Intermediate Hamiltonians for a Woods–Saxon well

In the continuum in three dimensions, H = −21∇² + V(r), in MeV and fm, with V(r) = −50/(1 + e^((r − 3)/0.8)). Bound the lowest level E with ℓ = 2, by splitting off a solvable Coulomb Hamiltonian H₀ and projecting the rest on N functions. Errors, in brackets, are relative to the binding energy.

Bounds are rounded outwards (lower ones down, upper ones up), and the Sturmians' κ and Z in the safe direction. Errors come from the printed numbers.

Write H = H₀ + W with W > 0. By Cauchy–Schwarz, W ≥ Σ|i⟩(B⁻¹)ᵢⱼ⟨j| for any N functions, where Bᵢⱼ = ⟨i|1/W|j⟩. Bazley takes H₀'s lowest eigenstates, so the levels are bounded below by those of an N×N matrix, but capped at the first level of H₀ that is left out. Ritz's upper bound uses ⟨i|W|j⟩ in place of B⁻¹. Integrals and eigenvalues are enclosed in interval arithmetic, and errors are measured from the middle of a validated node count's interval. The tables give that matrix's lowest eigenvalue, the cap, and the resulting bounds.

For ℓ = 2, −0.4450 < E < −0.4449. The base potential −87/r leaves W = 87/r − 50/(1 + e^(1.25(r − 3))). H₀'s levels begin −841/84, −2523/448 and −2523/700, and its first two reduced radial functions are r³e^(−29r/42) and (1 − 29r/168)r³e^(−29r/56). In the first, ⟨1/W⟩ ≈ 0.122733, whose inverse 8.14777 replaces ⟨W⟩ ≈ 10.4970. For N = 2, with normalized functions, B ≈ [[0.122733, 0.0192077], [0.0192077, 0.140620]] and B⁻¹ ≈ [[8.32575, −1.13724], [−1.13724, 7.26670]].
N | matrix's lowest | cap | lower | Ritz
1 | −1.864 | −2523/448 | −5.64 (1170%) | 0.486 (209%)
2 | −2.038 | −2523/700 | −3.61 (711%) | 0.399 (190%)
3 | −2.071 | −841/336 | −2.51 (464%) | 0.214 (148%)
4 | −2.076 | −2523/1372 | −2.08 (367%) | 0.181 (141%)
6 | −2.072 | −841/756 | −2.08 (367%) | 0.127 (129%)
The cap sets the lower bound on E at N = 1, 2 and 3.

The deeper base −95/r, tuned for N = 6, has the levels −9025/756, −9025/1344 and −361/84. In its lowest state, ⟨1/W⟩ ≈ 0.0927991, whose inverse 10.77597 replaces ⟨W⟩ ≈ 12.0936. For N = 2, with normalized functions, B ≈ [[0.09279907, 0.007387613], [0.007387613, 0.1118407]] and B⁻¹ ≈ [[10.8329, −0.715567], [−0.715567, 8.98856]].
N | matrix's lowest | cap | lower | Ritz
1 | −1.1619 | −9025/1344 | −6.72 (1410%) | 0.156 (135%)
2 | −1.2502 | −361/84 | −4.30 (866%) | 0.097 (122%)
3 | −1.2809 | −9025/3024 | −2.99 (572%) | −0.030 (93%)
4 | −1.2886 | −9025/4116 | −2.20 (394%) | −0.059 (87%)
6 | −1.2915 | −9025/6804 | −1.327 (198%) | −0.092 (79%)
The cap sets the lower bound on E at N = 1, 2, 3, 4 and 6.

Bound Coulomb states are not complete, but the Sturmians Sₙ, which are r³ e^(−κr) times Laguerre polynomials orthonormal in the weight 1/r, are. With a base −Z/r, they make H₀ + 21κ² diagonal, with entries 42κ(n + 3) − Z for n = 0, 1, …. Projecting W on Sₙ/r then proves E ≥ −21κ² if that diagonal plus B⁻¹ is positive, and no omitted entry is negative. Any Z ≥ 82 keeps W positive, and Z is taken about as large as the omitted entries allow. The Ritz column uses its own κ, at which −21κ² is its result. For N = 1, κ = 0.518 and Z = 87 give the entries −21.732 and 0.024, and B⁻¹ ≈ 35.5006 lifts the first to 14. For N = 2, κ = 0.415 and Z = 87 give the entries −34.71, −17.28 and 0.15. Then B ≈ [[0.01966690, 0.01149674], [0.01149674, 0.02848615]], and the sum [[31.8372, −26.8578], [−26.8578, 28.6643]] has determinant 190.
N | κ | Z | lower | Sturmian Ritz | time
1 | 0.518 | 87 | −5.64 (1170%) | none found | 0.1 s
2 | 0.415 | 87 | −3.62 (714%) | none found | 0.3 s
3 | 0.351 | 87.9 | −2.59 (482%) | none found | 0.6 s
4 | 0.312 | 91 | −2.05 (361%) | none found | 0.7 s
6 | 0.265 | 97 | −1.48 (233%) | none found | 1.1 s
From below, these Sturmians don't beat the best result with six bound states.